Testing eight moments of two boson modes

The a are boson annihilation operators. Does any state have these means?
  (a) ⟨a₁⟩ = 0.66, ⟨a₁†a₁⟩ = 0.5, ⟨a₂†a₂⟩ = 1.06, ⟨a₁†a₁a₂⟩ = 0.32, ⟨a₁†²a₁²⟩ = 0, ⟨a₂†a₁a₂⟩ = 0.22, ⟨a₁†a₂†a₁²⟩ = 0.5, ⟨a₁†a₂†a₁a₂⟩ = 0.14
  (b) ⟨a₁⟩ = 0.16, ⟨a₁†a₁⟩ = 0.04, ⟨a₂†a₂⟩ = 1.24, ⟨a₁†a₁a₂⟩ = −0.46, ⟨a₁†²a₁²⟩ = 0.36, ⟨a₂†a₁a₂⟩ = 0.12, ⟨a₁†a₂†a₁²⟩ = 0.32, ⟨a₁†a₂†a₁a₂⟩ = 0.24
  (c) ⟨a₁⟩ = 0.14, ⟨a₁†a₁⟩ = 0.02, ⟨a₂†a₂⟩ = 1.22, ⟨a₁†a₁a₂⟩ = −0.04, ⟨a₁†²a₁²⟩ = 0.42, ⟨a₂†a₁a₂⟩ = 0.12, ⟨a₁†a₂†a₁²⟩ = −0.12, ⟨a₁†a₂†a₁a₂⟩ = 0.02
  (d) ⟨a₁⟩ = 0.1, ⟨a₁†a₁⟩ = 0.3, ⟨a₂†a₂⟩ = 0.2, ⟨a₁†a₁a₂⟩ = 0.5, ⟨a₁†²a₁²⟩ = 0, ⟨a₂†a₁a₂⟩ = −0.2, ⟨a₁†a₂†a₁²⟩ = −0.3, ⟨a₁†a₂†a₁a₂⟩ = 0

(a) For A = x₁·a₂† + x₂·a₁†a₁ + x₃·a₂†a₁ with real x, every state has ⟨A†A⟩ = xᵀMx ≥ 0. Here Mᵢⱼ is the real part of ⟨Oᵢ†Oⱼ⟩, for the operators O in A. The given means are real, so the adjoint of each operator has the same mean:
  M₁₁ = 1 + ⟨a₂†a₂⟩; M₁₂ = ⟨a₁†a₁a₂⟩; M₁₃ = ⟨a₁⟩ + ⟨a₂†a₁a₂⟩
  M₂₂ = ⟨a₁†a₁⟩ + ⟨a₁†²a₁²⟩; M₂₃ = ⟨a₁†a₂†a₁²⟩
  M₃₃ = ⟨a₁†a₁⟩ + ⟨a₁†a₂†a₁a₂⟩
With the given numbers, M = [[2.06, 0.32, 0.88], [0.32, 0.5, 0.5], [0.88, 0.5, 0.64]]. No principal 2 × 2 minor is negative. Completing squares,
  50xᵀMx = (1/25)(16x₁ + 25x₂ + 25x₃)² + 7(4x₁ + x₃)² − (481/25)x₁².

The squared forms are independent, so a negative coefficient makes xᵀMx negative for some x, and no state has these means. For example, A = a₂† − 3a₂†a₁ + 2a₁†a₁ demands 1 − 6⟨a₁⟩ + 13⟨a₁†a₁⟩ + ⟨a₂†a₂⟩ − 6⟨a₂†a₁a₂⟩ + 4⟨a₁†a₁a₂⟩ + 9⟨a₁†a₂†a₁a₂⟩ − 12⟨a₁†a₂†a₁²⟩ + 4⟨a₁†²a₁²⟩ ≥ 0, but 1 − 6·0.66 + 13·0.5 + 1.06 − 6·0.22 + 4·0.32 + 9·0.14 − 12·0.5 = −0.18.

(b) With the given numbers, M = [[2.24, −0.46, 0.28], [−0.46, 0.4, 0.32], [0.28, 0.32, 0.28]]. Completing squares,
  50xᵀMx = (2/7)(7x₁ + 8x₂ + 7x₃)² + (3/28)(−91x₁ + 4x₂)² − (3157/4)x₁².

No state has these means: A = a₂† − 2a₂†a₁ + 2a₁†a₁ demands 1 − 4⟨a₁⟩ + 8⟨a₁†a₁⟩ + ⟨a₂†a₂⟩ − 4⟨a₂†a₁a₂⟩ + 4⟨a₁†a₁a₂⟩ + 4⟨a₁†a₂†a₁a₂⟩ − 8⟨a₁†a₂†a₁²⟩ + 4⟨a₁†²a₁²⟩ ≥ 0, but 1 − 4·0.16 + 8·0.04 + 1.24 − 4·0.12 + 4·(−0.46) + 4·0.24 − 8·0.32 + 4·0.36 = −0.56.

(c) With the given numbers, M = [[2.22, −0.04, 0.26], [−0.04, 0.44, −0.12], [0.26, −0.12, 0.04]]. Completing squares,
  50xᵀMx = (1/2)(13x₁ − 6x₂ + 2x₃)² + (1/4)(37x₁ + 4x₂)² − (1263/4)x₁².

No state has these means: A = a₂† − 5a₂†a₁ − a₁†a₁ demands 1 − 10⟨a₁⟩ + 26⟨a₁†a₁⟩ + ⟨a₂†a₂⟩ − 10⟨a₂†a₁a₂⟩ − 2⟨a₁†a₁a₂⟩ + 25⟨a₁†a₂†a₁a₂⟩ + 10⟨a₁†a₂†a₁²⟩ + ⟨a₁†²a₁²⟩ ≥ 0, but 1 − 10·0.14 + 26·0.02 + 1.22 − 10·0.12 − 2·(−0.04) + 25·0.02 + 10·(−0.12) + 0.42 = −0.06.

(d) With the given numbers, M = [[1.2, 0.5, −0.1], [0.5, 0.3, −0.3], [−0.1, −0.3, 0.3]]. Completing squares,
  10xᵀMx = (1/3)(5x₁ + 3x₂ − 3x₃)² + (1/33)(11x₁ + 12x₃)² − (48/11)x₃².

No state has these means: A = a₂† − a₂†a₁ − 2a₁†a₁ demands 1 − 2⟨a₁⟩ + 5⟨a₁†a₁⟩ + ⟨a₂†a₂⟩ − 2⟨a₂†a₁a₂⟩ − 4⟨a₁†a₁a₂⟩ + ⟨a₁†a₂†a₁a₂⟩ + 4⟨a₁†a₂†a₁²⟩ + 4⟨a₁†²a₁²⟩ ≥ 0, but 1 − 2·0.1 + 5·0.3 + 0.2 − 2·(−0.2) − 4·0.5 + 4·(−0.3) = −0.3.